Relaxation rate of the Fredrickson–Andersen chain with a softened constraint

In equilibrium the sites of an infinite chain independently hold 0 or 1, with probabilities 1/4 and 3/4. Site i is redrawn at rate 1 if at least one of the sets {i − 1} and {i + 1} holds only 1's, and at rate 1/4 otherwise. Bound the generator's gap Δ.

All bounds are rounded outwards (lower ones down, upper ones up). The percentage width comes from the printed bounds, as does the percentage after “at least”, which is rounded down.

Minus the generator is H = Σhᵢ, where hᵢ = g(1 − average over site i), and the rate g depends on the context, which is written with a dot for that site. Comparison with independent sites gives Δ ≥ 1/4.

On 2 free sites (in parentheses) between fixed ones, the nonzero blocks of H are
0(00,01,10,11)0: [[6,−3,−3,0], [−1,13,0,−12], [−1,0,13,−12], [0,−4,−4,8]]/16, characteristic polynomial x(16x − 13)(16x² − 27x + 8), eigenvalues 0, (27 − √217)/32, 13/16, (27 + √217)/32
0(00,01,10,11)1 (and 1 more with this spectrum): [[15,−12,−3,0], [−4,16,0,−12], [−1,0,13,−12], [0,−4,−4,8]]/16, characteristic polynomial x(x − 1)(16x² − 36x + 17), eigenvalues 0, (9 − √13)/8, 1, (9 + √13)/8
1(00,01,10,11)1: [[6,−3,−3,0], [−1,4,0,−3], [−1,0,4,−3], [0,−1,−1,2]]/4, eigenvalues 0, 1 (×2), 2

On 3 free sites, the slowest blocks of H are
0(000,001,010,011,100,101,110,111)0: [[9,−3,−3,0,−3,0,0,0], [−1,16,0,−12,0,−3,0,0], [−1,0,25,−12,0,0,−12,0], [0,−4,−4,20,0,0,0,−12], [−1,0,0,0,16,−3,−12,0], [0,−1,0,0,−1,14,0,−12], [0,0,−4,0,−4,0,20,−12], [0,0,0,−4,0,−4,−4,12]]/16, eigenvalues 0, 0.506, (9 − √13)/8, 0.808, 1.02, …
0(000,001,010,011,100,101,110,111)1 (and 1 more with this spectrum): [[18,−12,−3,0,−3,0,0,0], [−4,19,0,−12,0,−3,0,0], [−1,0,25,−12,0,0,−12,0], [0,−4,−4,20,0,0,0,−12], [−1,0,0,0,25,−12,−12,0], [0,−1,0,0,−4,17,0,−12], [0,0,−4,0,−4,0,20,−12], [0,0,0,−4,0,−4,−4,12]]/16, eigenvalues 0, 0.621, 0.904, 1, 1.33, …

A short certificate, checked exactly, is M = {h₁,h₂} + ΣᵢΣ_P aᵢ(P) g(P) Pᵢ ≥ 0, where h = Σg(P) P, with one projector P for each context:
context | g | a₁, a₂ | g − Σa
0·0 | 1/4 | −0.1, −0.16 | 0.51
0·1 | 1 | 0.6, −0.11 | 0.51
1·0 | 1 | −0.1, 0.59 | 0.51
1·1 | 1 | 0.2, 0.29 | 0.51
The anticommutators have total weight 1 at distance 1, as in H², and farther terms commute and have products ≥ 0. So the translates of M add up to at most H² − 0.51H, and Δ ≥ 0.51.

Upper bounds. A test function Σₓe^(ikx)uₓ gives Δ ≤ f/S, its Dirichlet form over its variance, per site. Below, [w] is 1 where the string w occurs and 0 elsewhere. For u = [0] at k = 0, f sums probability × rate × |change|² over one direction of each move that contributes: 0(1→0)0 3/64 × 1/16 × 1; 0(1→0)1 9/64 × 1/4 × 1; 1(1→0) 9/16 × 1/4 × 1. S is the Fourier sum of the covariances at all distances, and both come from unrounded values. The best few distinct bounds from each length of string, with k the best multiple of π/2 or π/3 for each u:
u | mean | covariance at distance 0, 1, … | k | S | f | Δ ≤
[0] | 1/4 | 3/16 | 0 | 3/16 | 183/1024 | 61/64
[00] | 1/16 | 15/256, 3/256 | 0 | 21/256 | 21/256 | 1
[11] | 9/16 | 63/256, 27/256 | 0 | 117/256 | 63/128 | 14/13
[000] | 1/64 | 63/4096, 15/4096, 3/4096 | 0 | 99/4096 | 207/8192 | 23/22
[101] | 9/64 | 495/4096, −81/4096, 27/4096 | π | 711/4096 | 1359/8192 | 151/158
[0000] | 1/256 | 255/65536, 63/65536, 15/65536, 3/65536 | 0 | 417/65536 | 987/131072 | 329/278
[00000] | 1/1024 | 0.000976, 0.000243, 0.0000601, 0.0000143, … | 0 | 0.00162 | 0.00219 | 1.36
[000000] | 1/4096 | 0.000244, 0.0000610, 0.0000152, 3.76×10⁻⁶, … | 0 | 0.000406 | 0.000623 | 1.54
Optimizing u on 2, 3, 7, 9 sites (2, 4, 64, 256 parameters, 0.5 s) gives Δ ≤ 0.904, 0.838, 0.821536, 0.821533 at k = 0.

Lower bounds. Let εₘ be the least nonzero level of m consecutive terms with the worst fixed boundary. Terms more than 1 apart commute, so their products are ≥ 0, and ‖h‖ ≤ 1. Squaring the block and adding its translates, as Knabe did, then gives Δ ≥ (mεₘ − 1)/(m − 1). Gosset and Mozgunov's weights j(m + 1 − j) on the terms give (75/77)(ε₈ − 1/15) at m = 8. More flexibly, a semidefinite program makes Σᵢⱼhᵢhⱼ/(m − |i − j|) − γΣhᵢ/m + Y⊗1 − 1⊗Y ≥ 0 on the block, where Y acts on the excited states of m − 1 terms, within each class of strings that they connect. Over all translates Y cancels and only distant products are missing, so H² ≥ γH and Δ ≥ γ.
m | largest matrix | εₘ ≥ | that boundary | Knabe | Gosset–Mozgunov | unknowns in Y | γ | seconds
2 | 4 | 0.3834 | 0…0 | none | none | 4 | 0.515 | 0.02
3 | 8 | 0.5064 | 0…0 | 0.2596 | 0.286 | 24 | 0.752 | 0.03
4 | 16 | 0.5823 | 0…0 | 0.443 | 0.455 | 112 | 0.8154 | 0.04
5 | 32 | 0.6042 | 0…0 | 0.505 | 0.504 | 480 | 0.82099 | 0.1
6 | 64 | 0.6085 | 0…0 | 0.5302 | 0.519 | 1984 | 0.821489 | 2
7 | 128 | 0.6095 | 0…0 | 0.544 | 0.526 | – | not run | 0.02
8 | 256 | 0.6097 | 0…0 | 0.553 | 0.528 | – | not run | 0.1

What mattered at m = 6. Each version of that inequality is limited by a worst block state (uncertified), whose products at distance 0, 1, … add up to about the best γ, in units of its energy. With Y = 0 it has 34, 14, 2, 2, 14, 34% of its energy on successive terms, whereas Y forces equal shares.
version | % of its energy in the leading contexts | products by distance | γ
Y = 0 | 0·0: 37, 0·1: 31, 1·0: 31, 1·1: 1 | 0.723, −0.152, 0.025, 0.002, 0.0001, ≈0 | 0.597
no products beyond distance 1 | 0·0: 86, 0·1: 7, 1·0: 7, the rest: <1 | 0.355, 0.162 | 0.516
full | 0·1: 32, 1·0: 32, 0·0: 23, 1·1: 13 | 0.823, −0.107, 0.087, 0.016, 0.002, 0.0003 | 0.821489

So 0.821489 ≤ Δ ≤ 0.821533, a width of 0.0054% of the upper bound. The level ε₈ ≤ 0.6098, with 31, 15, 3, 1, 1, 3, 15, 31% of its energy on successive terms, lies at least 25% below Δ: the ends put it inside the bulk gap.